Critical couplings of two, three and many bosons with the attraction r·e^(−r) + (1/r)e^(−4r)

In the 3D continuum (ħ = 1), N bosons have H = Σ pᵢ²/2 − gΣ v(rᵢⱼ), with v = r·e^(−r) + (1/r)e^(−4r). Let g(N) be the infimum of the g at which H takes negative values. Bound g(3), and compare with g(2).

Final and intermediate bounds are rounded outwards (lower ones down, upper ones up), with the terms of ⟨v⟩ rounded down and the closing ranges of g inwards. Gaps come from the printed bounds.

1. Reduction to a pair. Since Σ pᵢ² ≥ Σ (pᵢ − pⱼ)²/N, H is at least 2/N of a sum of two-body Hamiltonians with coupling Ng/2. So g(N) ≥ 2g(2)/N. As v ≥ 0, by Birman and Schwinger 1/g(2) is the largest eigenvalue of the s-wave kernel K = √v(r)·min(r, r′)·√v(r′) on r > 0. No eigenvalue is negative, so the largest lies between tr K²/tr K and √(tr K²) ≤ tr K.

2. The trace. tr K = ∫rv dr = 2 + 1/4 = 9/4, so g(2) ≥ 0.4444 and g(3) ≥ 2·0.4444/3 = 1111/3750 ≥ 0.2962.

3. The trace of the square. tr K² = 2∫vI dr, where I = ∫₀ʳ s²v ds = 97/16 − (6 + 6r + 3r² + r³)e^(−r) − (1/16 + r/4)e^(−4r). The 1/r terms give ∫Σ c·e^(−ar)dr/r = −Σ c ln a, as Σc = 0. Collecting equal exponents, tr K² = 2(97/16 − 39/8 − 1.3425 − 1/32 − (97/16)·ln(4) + 6·ln(5) + (1/16)·ln(8)) ≈ 2.3919. So 0.6465 ≤ 1/√(tr K²) ≤ g(2) ≤ tr K/tr K² ≤ 0.9407, and g(3) ≥ 2·0.6465/3 = 0.431.

4. Three bosons. In exp(−(1/8)(r₁₂ + r₁₃ + r₂₃)), integrating out the third particle gives r₁₂ the density (r²/56 + r³/224 + r⁴/2688)e^(−r/2), so ⟨v⟩ ≥ 0.021164 + 0.014109 + 0.003919 + 0.000881 + 0.000097 + 0.000005 = 0.040175. By parts, the kinetic energy for each pair is (1/8)⟨1/r⟩ = 5/224, and ⟨H⟩ < 0 once g⟨v⟩ exceeds it. So g(3) ≤ (5/224)/0.040175 ≤ 0.5557.

5. Many bosons. With all in e^(−r/3), r₁₂ has the density (r²/54 + r³/81 + 2r⁴/729)e^(−2r/3), so ⟨v⟩ ≥ 0.0144 + 0.02304 + 0.01536 + 0.000850 + 0.000242 + 0.000034 = 0.053926. The relative kinetic energy is (1/18)(N − 1), against gN(N − 1)⟨v⟩/2. So N·g(N) ≤ (1/9)/0.053926 ≤ 2.061, while step 1 gives N·g(N) ≥ 1.293.

Result: 0.431 ≤ g(3) ≤ 0.5557. Relative to the lower bound on g(2), 0.6465, the gaps are 40.1% (trace) and 19.3% (trace of the square). For 0.5557 < g < 0.6465, three bind and two don't. For 0.4122 < g < 0.431, five have negative energy and three don't. Numerically g(2) ≈ 0.6603 (uncertified).

Second case. N bosons have H = Σ pᵢ²/2 − gΣ v(rᵢⱼ), with v = r·e^(−r) + (8/r)e^(−4r).

1. Reduction to a pair. As in the last case.

2. The trace. tr K = ∫rv dr = 2 + 2 = 4, so g(2) ≥ 0.25 and g(3) ≥ 2·0.25/3 = 1/6 ≥ 0.1666.

3. The trace of the square. tr K² = 2∫vI dr, where I = ∫₀ʳ s²v ds = 13/2 − (6 + 6r + 3r² + r³)e^(−r) − (1/2 + 2r)e^(−4r). Collecting equal exponents, tr K² = 2(13/2 − 39/8 − 10.74 − 2 − 52·ln(4) + 48·ln(5) + 4·ln(8)) ≈ 4.7370. So 0.4594 ≤ 1/√(tr K²) ≤ g(2) ≤ tr K/tr K² ≤ 0.8445, and g(3) ≥ 2·0.4594/3 = 2297/7500 ≥ 0.3062.

4. Three bosons. In exp(−(1/6)(r₁₂ + r₁₃ + r₂₃)), integrating out the third particle gives r₁₂ the density (8r²/189 + 8r³/567 + 8r⁴/5103)e^(−2r/3), so ⟨v⟩ ≥ 0.032914 + 0.026331 + 0.008777 + 0.015549 + 0.002221 + 0.000158 = 0.08595. By parts, the kinetic energy for each pair is (1/6)⟨1/r⟩ = 5/126, and ⟨H⟩ < 0 once g⟨v⟩ exceeds it. So g(3) ≤ (5/126)/0.08595 ≤ 0.4617.

5. Many bosons. With all in e^(−0.4r), r₁₂ has the density (0.032r² + 0.0256r³ + 64r⁴/9375)e^(−0.8r), so ⟨v⟩ ≥ 0.018289 + 0.032515 + 0.024085 + 0.011111 + 0.003703 + 0.000617 = 0.09032. The relative kinetic energy is 0.08(N − 1), against gN(N − 1)⟨v⟩/2. So N·g(N) ≤ 0.16/0.09032 ≤ 1.772, while step 1 gives N·g(N) ≥ 0.9188.

Result: 0.3062 ≤ g(3) ≤ 0.4617. Relative to the lower bound on g(2), 0.4594, the gaps are 64.2% (trace) and 33.8% (trace of the square). As 0.4617 ≥ 0.4594, no window is proved for three. For 0.2954 < g < 0.3062, six have negative energy and three don't. Numerically g(2) ≈ 0.5084 (uncertified).

Third case. N bosons have H = Σ pᵢ²/2 − gΣ v(rᵢⱼ), with v = r·e^(−r) + (48/r)e^(−4r).

1. Reduction to a pair. As in the last case.

2. The trace. tr K = ∫rv dr = 2 + 12 = 14, so g(2) ≥ 0.07142 and g(3) ≥ 2·0.07142/3 ≥ 0.0476.

3. The trace of the square. tr K² = 2∫vI dr, where I = ∫₀ʳ s²v ds = 9 − (6 + 6r + 3r² + r³)e^(−r) − (3 + 12r)e^(−4r). Collecting equal exponents, tr K² = 2(9 − 39/8 − 64.44 − 72 − 432·ln(4) + 288·ln(5) + 144·ln(8)) ≈ 63.527. So 0.1254 ≤ 1/√(tr K²) ≤ g(2) ≤ tr K/tr K² ≤ 0.2204, and g(3) ≥ 2·0.1254/3 = 0.0836.

4. Three bosons. In exp(−(3/2)(r₁₂ + r₁₃ + r₂₃)), integrating out the third particle gives r₁₂ the density (216r²/7 + 648r³/7 + 648r⁴/7)e^(−6r), so ⟨v⟩ ≥ 0.077 + 0.132 + 0.094 + 14.811 + 8.886 + 2.666 = 26.666. By parts, the kinetic energy for each pair is (3/2)⟨1/r⟩ = 45/14, and ⟨H⟩ < 0 once g⟨v⟩ exceeds it. So g(3) ≤ (45/14)/26.666 ≤ 0.1206.

5. Many bosons. With all in e^(−4r), r₁₂ has the density (32r² + 256r³ + 2048r⁴/3)e^(−8r), so ⟨v⟩ ≥ 0.029 + 0.104 + 0.154 + 10.666 + 14.222 + 9.481 = 34.656. The relative kinetic energy is 8(N − 1), against gN(N − 1)⟨v⟩/2. So N·g(N) ≤ 16/34.656 ≤ 0.4617, while step 1 gives N·g(N) ≥ 0.2508.

Result: 0.0836 ≤ g(3) ≤ 0.1206. Relative to the lower bound on g(2), 0.1254, the gaps are 58.2% (trace) and 29.5% (trace of the square). For 0.1206 < g < 0.1254, three bind and two don't. For 0.0770 < g < 0.0836, six have negative energy and three don't. Numerically g(2) ≈ 0.1329 (uncertified).